Local energies of the spin-½ XYZ J₁–J₂ chain

Each site n ∈ ℤ has a spin Sₙ of length ½ (ħ = 1), and

H = Σₙ [−SˣₙSˣₙ₊₁ − 0.75 (SʸₙSʸₙ₊₁ + SˣₙSˣₙ₊₂) − 1.5 SᶻₙSᶻₙ₊₁ − 0.5625 SʸₙSʸₙ₊₂ − 1.125 SᶻₙSᶻₙ₊₂].

Bound the ground-state energy per site, e, by Barta's inequality with Jastrow functions.

Bounds are rounded outwards (lower ones down, upper ones and ⟨H⟩ up), but a fraction's decimal after ≈ is rounded to the nearest. Gaps come from the printed bounds.

No off-diagonal element in the z basis is positive. The ground state is then nonnegative, so for any ψ > 0, e is an average of the local energy Hψ/ψ per site over configurations, and at least its minimum.

For ψ = 1 the local energy is −49/64 on the repeated pattern ↑, −25/64 on ↑↓, −21/64 on ↑↑↓ and −0.4375 on ↑↑↑↓, and a search of all patterns finds nothing lower than −49/64 ≈ −0.7656.

For ψ = Πₙ u^(2 SᶻₙSᶻₙ₊₁), lowering Sᶻₙ and lowering Sᶻₙ₊₁ multiplies ψ by u^(−2Sᶻₙ₋₁ − 2Sᶻₙ₊₂); lowering Sᶻₙ and raising Sᶻₙ₊₁, by u^(−2Sᶻₙ₋₁ + 2Sᶻₙ₊₂); lowering Sᶻₙ and lowering Sᶻₙ₊₂, by u^(−2Sᶻₙ₋₁ − 4Sᶻₙ₊₁ − 2Sᶻₙ₊₃); lowering Sᶻₙ and raising Sᶻₙ₊₂, by u^(−2Sᶻₙ₋₁ + 2Sᶻₙ₊₃) (with the values before the move).

pattern | local energy | at u = 5/4
↑ | −0.65625 − (3/64)u⁻⁴ − 0.0625u⁻² | −0.71545
↑↓ | 0.09375 − 0.4375u² − (3/64)u⁴ | −0.7043
↑↑↓ | −17/192 − (23/96)u² | −0.4629
↑↑↑↓ | −0.4375 | −0.4375

Each piece of the local energy depends on at most five consecutive spins, so a configuration is a path through overlapping words, and the lowest is a cycle. The table shows a few, including the lowest from a search of them all, the pattern ↑, so e ≥ −0.71545.

For ψ = Πₙ u^(2 SᶻₙSᶻₙ₊₁) v^(2 SᶻₙSᶻₙ₊₂), lowering Sᶻₙ and lowering Sᶻₙ₊₁ multiplies ψ by u^(−2Sᶻₙ₋₁ − 2Sᶻₙ₊₂) v^(−2Sᶻₙ₋₂ − 2Sᶻₙ₋₁ − 2Sᶻₙ₊₂ − 2Sᶻₙ₊₃); lowering Sᶻₙ and raising Sᶻₙ₊₁, by u^(−2Sᶻₙ₋₁ + 2Sᶻₙ₊₂) v^(−2Sᶻₙ₋₂ + 2Sᶻₙ₋₁ − 2Sᶻₙ₊₂ + 2Sᶻₙ₊₃); lowering Sᶻₙ and lowering Sᶻₙ₊₂, by u^(−2Sᶻₙ₋₁ − 4Sᶻₙ₊₁ − 2Sᶻₙ₊₃) v^(−2Sᶻₙ₋₂ − 2Sᶻₙ₊₄); lowering Sᶻₙ and raising Sᶻₙ₊₂, by u^(−2Sᶻₙ₋₁ + 2Sᶻₙ₊₃) v^(−2Sᶻₙ₋₂ + 2Sᶻₙ₊₄).

pattern | local energy | at u = 7/5, v = 7/6
↑ | −0.65625 − (3/64)u⁻⁴v⁻² − 0.0625u⁻²v⁻⁴ | −0.68243
↑↓ | 0.09375 − 0.4375u²v⁻⁴ − (3/64)u⁴v⁻² | −0.5014
↑↑↓ | 0.21875 − (59/192)v² − (23/96)u² | −0.6691
↑↑↑↓ | −0.25 − (3/128)v⁻² − (21/128)v² | −0.4905

With words of seven spins, the search finds no cycle below the pattern ↑, so e ≥ −0.6825.

For ψ = Πₙ u^(2 SᶻₙSᶻₙ₊₁) v^(2 SᶻₙSᶻₙ₊₂) w^(2 SᶻₙSᶻₙ₊₃):

pattern | local energy | at u = 17/11, v = 24/19, w = 15/14
↑ | −0.65625 − (3/64)u⁻⁴v⁻²w⁻⁴ − 0.0625u⁻²v⁻⁴w⁻⁴ | −0.6680
↑↓ | 0.09375 − 0.4375u²v⁻⁴w⁴ − (3/64)u⁴v⁻²w⁴ | −0.6680
↑↑↓ | 0.21875 − (59/192)v²w⁻⁴ − (23/96)u²w⁻⁴ | −0.5875
↑↑↑↓ | −(3/128)v⁻² − 0.03125w⁻² − 0.21875w² − (21/128)v² | −0.5548
↑↑↓↓ | 0.28125 − 0.21875u⁻²v⁴ − (21/64)v² − 0.03125u²v⁴ | −0.6655

With words of nine spins, the search finds no cycle below the pattern ↑↓, so e ≥ −0.6680.

A matrix-product state of bond dimension 16 gives e ≤ −0.65887. Each row below optimizes one factor for every product of z components of its type and of even degree. The factors printed above were simplified, so a row of the same type can do better. A gap is the distance to −0.65887 as a fraction of |e| ≈ 0.65887.

products | factors | e ≥ | gap | some lowest patterns | ⟨H⟩ in ψ | time
pairs, distance ≤ 1 | 1 | −0.715 | 8.5% | ↑, ↑↓ | −0.464 | 0.01 s
pairs, distance ≤ 2 | 2 | −0.681 | 3.4% | ↑, ↑↑↓, ↑↑↓↑↑↓↓↑↓↓ | −0.511 | 0.01 s
pairs, distance ≤ 3 | 3 | −0.6679 | 1.4% | ↑, ↑↓, ↑↑↓↓ | −0.554 | 0.05 s
pairs, distance ≤ 4 | 4 | −0.6614 | 0.38% | ↑, ↑↑↓↑↓, ↑↑↓↓↓ | −0.608 | 0.06 s
pairs, distance ≤ 5 | 5 | −0.65983 | 0.15% | ↑, ↑↑↑↓↑↓, ↑↑↓↓↓↓ | −0.625 | 0.2 s
pairs, distance ≤ 6 | 6 | −0.65954 | 0.10% | ↑, ↑↑↓↑↓, ↑↑↑↑↓↑↓ | not computed | 0.6 s
degree ≤ 4, distance ≤ 5 | 15 | −0.65943 | 0.085% | ↑, ↑↑↓, ↑↑↓↓ | −0.634 | 0.5 s
degree ≤ 4, distance ≤ 6 | 26 | −0.65919 | 0.049% | ↑, ↓, ↑↑↓↓ | not computed | 3 s

So local energies and that state give −0.65919 ≤ e ≤ −0.65887. The lower bound comes from the optimized factors of the row “degree ≤ 4, distance ≤ 6”, by a separate certificate that is not printed. For comparison, locally translation-invariant density matrices on seven spins give e ≥ −0.65912 (0.6 s), a gap of 0.00025, which is 1.3 times narrower than the 0.00032 of local energies. Altogether, with those density matrices, −0.65912 ≤ e ≤ −0.65887.